Spectral gap of a quantum graph with 14 vertices and 21 wires

The wires are AB, AD, AG, AI, AK, BE, CK, DL, FK, GH, HK, JN of length 1; EF, EM, FG, FH, GJ, HI of length 2; BC, CJ, DI of length 3. The Hamiltonian is −d²/dx², with ψ continuous and outgoing slopes that add up to zero at each vertex, so λ₁ = 0. Bound the gap λ₂. Then enclose the next levels.

Bounds are rounded outwards (lower ones down, upper ones up). Percentages and ratios come from the printed bounds.

Cutting DL, EM or JN disconnects the graph, so rearrangement compares it only with an interval of the same length 33 (Nicaise): λ₂ ≥ π²/1089 ≥ 0.00906.

From above, take ψ linear on each wire, with A = −1, B = −2, C = 2, D = −2, E = −4, F = −1, G = 1, H = 0, I = −1, J = 7, K = 0, L = −2, M = −6, N = 8.

wire | ℓ | ∫ψ′² | ∫ψ | ∫ψ²
AB | 1 | 1 | −3/2 | 7/3
AD | 1 | 1 | −3/2 | 7/3
AG | 1 | 4 | 0 | 1/3
AI | 1 | 0 | −1 | 1
AK | 1 | 1 | −1/2 | 1/3
BC | 3 | 16/3 | 0 | 4
BE | 1 | 4 | −3 | 28/3
CJ | 3 | 25/3 | 27/2 | 67
CK | 1 | 4 | 1 | 4/3
DI | 3 | 1/3 | −9/2 | 7
DL | 1 | 0 | −2 | 4
EF | 2 | 9/2 | −5 | 14
EM | 2 | 2 | −10 | 152/3
FG | 2 | 2 | 0 | 2/3
FH | 2 | 1/2 | −1 | 2/3
FK | 1 | 1 | −1/2 | 1/3
GH | 1 | 1 | 1/2 | 1/3
GJ | 2 | 18 | 8 | 38
HI | 2 | 1/2 | −1 | 2/3
HK | 1 | 0 | 0 | 0
JN | 1 | 1 | 15/2 | 169/3
all | 33 | 119/2 | −1 | 782/3

With its mean removed, λ₂ ≤ (119/2)/(782/3 − (−1)²/33) = 1309/5734 ≤ 0.2283.

On all such functions, ∫ψ′² − 0.21∫ψ² has the diagonal (4.65, 1.983, 1.177, 1.983, 1.65, 2.01, 2.58, 2.58, 1.413, 1.413, 3.72, 0.93, 0.36, 0.93) and the off-diagonals −1.035 for ℓ = 1, −0.57 for ℓ = 2 and −0.4383 for ℓ = 3. Of its pivots 4.65, 1.75, 1.07, 1.72, 0.963, 1.67, 1.97, 1.58, 0.179, −0.299, 127, 0.363, 0.109, 0.062, one is negative, so these functions' gap exceeds 0.21. The rest of a general ψ vanishes at the vertices, adds its energy without a cross term, and costs at least π²/9. By Cauchy–Schwarz, 1/λ₂ ≤ 1/0.21 + 9/π², so λ₂ ≥ 0.1762. Dividing the wires into equal elements, the same two arguments give:

length | nodes | lower | upper | width/upper | time
1 | 26 | 0.2072 | 0.2118 | 2.2% | 2 ms
1/2 | 59 | 0.2078 | 0.2090 | 0.57% | 3 ms
1/4 | 125 | 0.20802 | 0.20830 | 0.13% | 10 ms
1/8 | 257 | 0.208057 | 0.208127 | 0.034% | 50 ms

On a wire of length ℓ, a solution of energy k² is fixed by its end values, which allows an exact count. The number of levels below k² is Σ⌊kℓ/π⌋ plus the number of negative Gaussian pivots of the vertex matrix with diagonal Σ cot kℓ and off-diagonals −1/sin kℓ.

Here every kℓ is below π, so only the pivots count.

k | pivots, A to N | count
0.45614 | 10.2, 3.78, 2.17, 3.70, 2.02, 3.57, 4.23, 3.31, 0.024, −59.6, 57.7, 0.714, 0.176, 6.9×10⁻⁵ | 1
0.45615 | 10.2, 3.78, 2.17, 3.70, 2.02, 3.57, 4.23, 3.31, 0.023, −60.3, 57.7, 0.714, 0.176, −3.0×10⁻⁵ | 2

The count alone gives 0.2080636 ≤ λ₂ ≤ 0.2080729, and its lower bound is 23 times the first one.

The same count encloses the next levels, here beside Friedlander's lower bound (nπ/66)² and the levels ((n − 1)π/33)² of an interval, which are no bound in general.

n | Friedlander | interval | lower | upper
3 | 0.0203 | 0.0363 | 0.2358 | 0.2359
4 | 0.0362 | 0.0816 | 0.4226 | 0.4227
5 | 0.0566 | 0.145 | 0.4687 | 0.4688
6 | 0.0815 | 0.227 | 0.8433 | 0.8434
7 | 0.111 | 0.326 | 0.9058 | 0.9059
8 | 0.145 | 0.444 | 1.140 | 1.141
9 | 0.183 | 0.580 | 1.407 | 1.408
10 | 0.226 | 0.734 | 1.462 | 1.463
11 | 0.274 | 0.906 | 1.825 | 1.827
12 | 0.326 | 1.10 | 2.022 | 2.023